Bottom of the lowest band, from local energies, in a simple cubic lattice with space group Pn3̄m

A particle in the infinite continuum has H = −∇² + V, where

V = 4 C₁
C₁ = sin 2x sin 2y cos z + cyclic

Lengths are in units of a/2π and energies of (2πħ/a)²/2m, for a cube of side a. Reciprocal vectors G = (h, j, l) have integer entries, and |G|² = h² + j² + l². Bound the least energy E₀, which is measured from V's mean. “+ cyclic” adds the two images, under x → y → z → x, of all the terms before it in its sum.

Bounds and percentage ranges are rounded outwards (lower limits down, upper ones up). Percentages come from the printed numbers.

Term by term V ≥ −(4×3) = −12, and subdividing the cell proves V ≥ v = −8.93. To improve on E₀ ≥ −8.93, write H = (∇ + ∇S)†·(∇ + ∇S) + ε, with S real and periodic. Here ε = V + ∇²S − |∇S|² is the local energy of exp(−S). The first term is nonnegative and annihilates exp(−S), so min ε ≤ E₀ ≤ max ε (Barta).

Build S from C₁. Each symmetrized wave C below has −∇²C = tC, so its coefficient in ∇Cᵢ·∇Cⱼ is that in CᵢCⱼ times (tᵢ + tⱼ − t)/2.

wave | t | size at most
C₁ | 9 | 3
C₂ = cos(x + y) − cos(x − y) + cyclic | 2 | 6
C₃ = cos 2x + cos 2y + cos 2z | 4 | 3
C₄ = sin 3x sin y + sin 3x sin z + cyclic | 10 | 6
C₅ = cos 4x + cos 4y + cos 4z | 16 | 3
C₆ = cos 4x sin y sin z + cyclic | 18 | 3
C₇ = cos(3x + 3y) − cos(3x − 3y) + cyclic | 18 | 6
C₈ = cos 4x cos 2y + cos 4x cos 2z + cyclic | 20 | 6
C₉ = cos 4x sin 3y sin z + cos 4x sin y sin 3z + cyclic | 26 | 6
C₁₀ = cos(4x + 4y) + cos(4x − 4y) + cyclic | 32 | 6
C₁₁ = cos 4x sin 3y sin 3z + cyclic | 34 | 3
C₁₂ = cos 4x cos 4y cos 2z + cyclic | 36 | 3

C₁² = 3/8 − (1/8) C₂ + (1/8) C₃ + (1/4) C₄ − (1/4) C₅ − (1/4) C₆ − (1/8) C₇ − (1/8) C₈ − (1/4) C₉ + (1/16) C₁₀ − (1/4) C₁₁ + (1/8) C₁₂, so |∇C₁|² = 27/8 − C₂ + (7/8) C₃ + C₄ − (1/4) C₅ + (1/8) C₈ + C₉ − (7/16) C₁₀ + 2 C₁₁ − (9/8) C₁₂

For S = s₁C₁, ε has mean −3.375 s₁², and its terms include C₁ times 4 − 9 s₁.

The coefficient 4/9 would make ∇²S cancel V. Tuned for a term-by-term estimate, S = 0.36 C₁ gives
ε = −0.4374 + 0.76 C₁ + 0.1296 C₂ − 0.1134 C₃ − 0.1296 C₄ + 0.0324 C₅ − 0.0162 C₈ − 0.1296 C₉ + 0.0567 C₁₀ − 0.2592 C₁₁ + 0.1458 C₁₂.
The waves add up to at most 6.7026 in size, so E₀ ≥ −7.140.

Tuned for the true minimum, S = 0.35 C₁ gives
ε = −0.4134375 + 0.85 C₁ + 0.1225 C₂ − 0.1071875 C₃ − 0.1225 C₄ + 0.030625 C₅ − 0.0153125 C₈ − 0.1225 C₉ + 0.05359375 C₁₀ − 0.245 C₁₁ + 0.1378125 C₁₂.
Subdivision proves −2.410 ≤ ε ≤ 1.90 everywhere.

Since min ε is concave in S, it can be maximized numerically, and then proved by subdivision. The listed waves join S in order of their terms' sizes in the last ε above. The shortfall is measured from the upper end of −0.829 ≤ E₀ ≤ −0.828, which Ritz's method and a Schur complement give in 683 fully symmetric functions (the ground state is positive, so it has that symmetry).

waves in S | rounded coefficient of C₁ | E₀ ≥ | relative shortfall | time
C₁ | 0.36 | −2.410 | 191% | 0.2 s
+ C₂, C₄ | 0.36 | −2.097 | 153% | 1.6 s
+ C₉, C₁₁, C₁₂ | 0.43 | −1.467 | 77% | 0.6 s
+ C₃, C₅, C₆, C₇, C₈, C₁₀ | 0.42 | −1.290 | 56% | 0.7 s

The dual of the first row minimizes the energy over densities subject only to the uncertainty relation ⟨−∇²⟩ ≥ (81/4) ⟨C₁⟩²/⟨27/8 − C₂ + (7/8) C₃ + C₄ − (1/4) C₅ + (1/8) C₈ + C₉ − (7/16) C₁₀ + 2 C₁₁ − (9/8) C₁₂⟩. These means are uncertified:

mean of | relaxed density | ground state
C₁ | −1.0 | −0.5
−∇² | 1.6 | 1.2

Second-order perturbation theory gives −4²×(3/8)/9 ≈ −0.6667, which is provably too high, by 19% to 20% of |E₀|.